A parabolic quantum dot with Rashba coupling in a magnetic field

An electron in the continuum plane has H = ½π² + ½r² + 1.5(σ_xπ_y − σ_yπ_x) + σ_z, with π = p + 0.75(−y, x) for a field B = 1.5, Pauli matrices σ and ħ = m = e = 1. Enclose E, the lowest level with J = L_z + σ_z/2 = −5/2.

Bounds, including intermediate ones, are rounded outwards (lower ones down, upper ones up). Relative gaps and percentages come from the printed numbers.

The Fock–Darwin frequencies are Ω = √(1 + 0.5625) = 1.25 and Ω ± B/2 = 2 and 0.5. With n₊ and n₋ circular quanta, L_z = n₊ − n₋ and the energy is 1.25 + 2n₊ + ½n₋ + σ_z. The coupling raises n₊ while turning ↑ to ↓, with the squared element (1.5·2)²(n₊ + 1)/1.25 = 7.2(n₊ + 1), and raises n₋ while turning ↓ to ↑, with 0.45(n₋ + 1). The sector is a chain with energies aᵢ and bonds bᵢ from i to i + 1:
i | n₊, n₋, spin | aᵢ | bᵢ²
0 | 0, 2, ↓ | 1.25 | 1.35
1 | 0, 3, ↑ | 3.75 | 7.2
2 | 1, 3, ↓ | 3.75 | 1.8
3 | 1, 4, ↑ | 6.25 | 14.4
4 | 2, 4, ↓ | 6.25 | 2.25
5 | 2, 5, ↑ | 8.75 | 21.6
6 | 3, 5, ↓ | 8.75 | 2.7
7 | 3, 6, ↑ | 11.25 | 28.8
8 | 4, 6, ↓ | 11.25 | 3.15
9 | 4, 7, ↑ | 13.75 | 36

Read as a gauge field, the coupling costs 2.25, and the diamagnetic inequality gives H ≥ 1 − 2.25 − 1 = −2.25. Completing a square on each mode instead leaves 1.25 + 1 − 3.6 for ↑ and 1.25 − 1 − 0.9 for ↓, so H ≥ −1.35.

Cutting the chain gives upper bounds. For lower bounds, Cauchy–Schwarz trades each bond b of the tail for shifts −w and −b²/w of its two sites. If the tail then stays above ε, there are at most as many levels below ε as negative pivots dᵢ = aᵢ − ε − bᵢ²/dᵢ₊₁.

Keep 4 sites, with w alternating between 2.9 and 0.4 from b₃ on. Site 4 becomes 6.25 − 0.4 − 14.4/2.9 ≥ 0.884, and site 5 becomes 8.75 − 2.9 − 2.25/0.4 ≥ 0.225. Every two sites these rise by 0.017 and 1.4. At ε = 0.150:
  d₃ = 6.1 − 2.9 ≈ 3.20
  d₂ = 3.6 − 1.8/3.20 ≈ 3.0375
  d₁ = 3.6 − 7.2/3.0375 ≈ 1.2296
  d₀ = 1.1 − 1.35/1.2296 ≈ 0.0021
With no negative pivots, E ≥ 0.150. The plain cut at ε = 0.218 has
  d₃ = 6.032
  d₂ = 3.532 − 1.8/6.032 ≈ 3.2336
  d₁ = 3.532 − 7.2/3.2336 ≈ 1.3054
  d₀ = 1.032 − 1.35/1.3054 ≈ −0.0022
With one negative pivot, E ≤ 0.218.

Keep 8 sites, with w alternating between 2.9 and 0.3 from b₇ on. Site 8 becomes 11.25 − 0.3 − 28.8/2.9 ≥ 1.018965, and site 9 becomes 13.75 − 2.9 − 3.15/0.3 ≥ 0.350000. Every two sites these rise by 0.017 and 1.0. At ε = 0.165935:
  d₇ = 11.084065 − 2.9 ≈ 8.18407
  d₆ = 8.584065 − 2.7/8.18407 ≈ 8.254156
  d₅ = 8.584065 − 21.6/8.254156 ≈ 5.967201
  d₄ = 6.084065 − 2.25/5.967201 ≈ 5.7070038
  d₃ = 6.084065 − 14.4/5.7070038 ≈ 3.5608496
  d₂ = 3.584065 − 1.8/3.5608496 ≈ 3.07856766
  d₁ = 3.584065 − 7.2/3.07856766 ≈ 1.24531504
  d₀ = 1.084065 − 1.35/1.24531504 ≈ 0.0000020
With no negative pivots, E ≥ 0.165935. The plain cut at ε = 0.165963 has
  d₇ = 11.084037
  d₆ = 8.584037 − 2.7/11.084037 ≈ 8.3404434
  d₅ = 8.584037 − 21.6/8.3404434 ≈ 5.9942466
  d₄ = 6.084037 − 2.25/5.9942466 ≈ 5.70867707
  d₃ = 6.084037 − 14.4/5.70867707 ≈ 3.56156116
  d₂ = 3.584037 − 1.8/3.56156116 ≈ 3.07864065
  d₁ = 3.584037 − 7.2/3.07864065 ≈ 1.2453425
  d₀ = 1.084037 − 1.35/1.2453425 ≈ −0.0000021
With one negative pivot, E ≤ 0.165963.

In exact arithmetic, with gaps relative to the oscillator energy 1.25:
sites | first w | lower | upper | relative gap | seconds
1 | 1.4 | −0.2 | 1.3 | 1.2 | 0.03
2 | 2.9 | −0.13 | 0.80 | 0.74 | 0.04
3 | 0.58 | 0.14 | 0.29 | 0.12 | 0.05
4 | 2.9 | 0.150 | 0.218 | 0.054 | 0.04
5 | 0.4 | 0.1655 | 0.1713 | 0.0046 | 0.05
6 | 2.9 | 0.1656 | 0.1677 | 0.0017 | 0.05
8 | 2.9 | 0.165935 | 0.165963 | 2.2e-5 | 0.04
10 | 2.9 | 0.16593854 | 0.16593873 | 1.5e-7 | 0.05
12 | 2.9 | 0.16593856162 | 0.16593856241 | 6.3e-10 | 0.05

The eigenstate's weights on sites 0 to 7 are about 0.3744, 0.3260, 0.2476, 0.0351, 0.0155, 9.8e-4, 3.1e-4 and 1.2e-5 (uncertified). They give ⟨σ_z⟩ ≈ −0.276. Second-order perturbation theory from site 0 gives 1.25 − 1.35/2.5 ≈ 0.710, which is above the best upper bound by 44% of 1.25.

The lowest level at six values of J:
J | without the coupling | lower | upper
3/2 | 4.25 | 0.37677 | 0.37678
1/2 | 2.25 | −0.52670 | −0.52669
−1/2 | 0.25 | −0.42304 | −0.42303
−3/2 | 0.75 | −0.15167 | −0.15166
−5/2 | 1.25 | 0.16593 | 0.16594
−7/2 | 1.75 | 0.50880 | 0.50881
Of these, J = 1/2 is the lowest.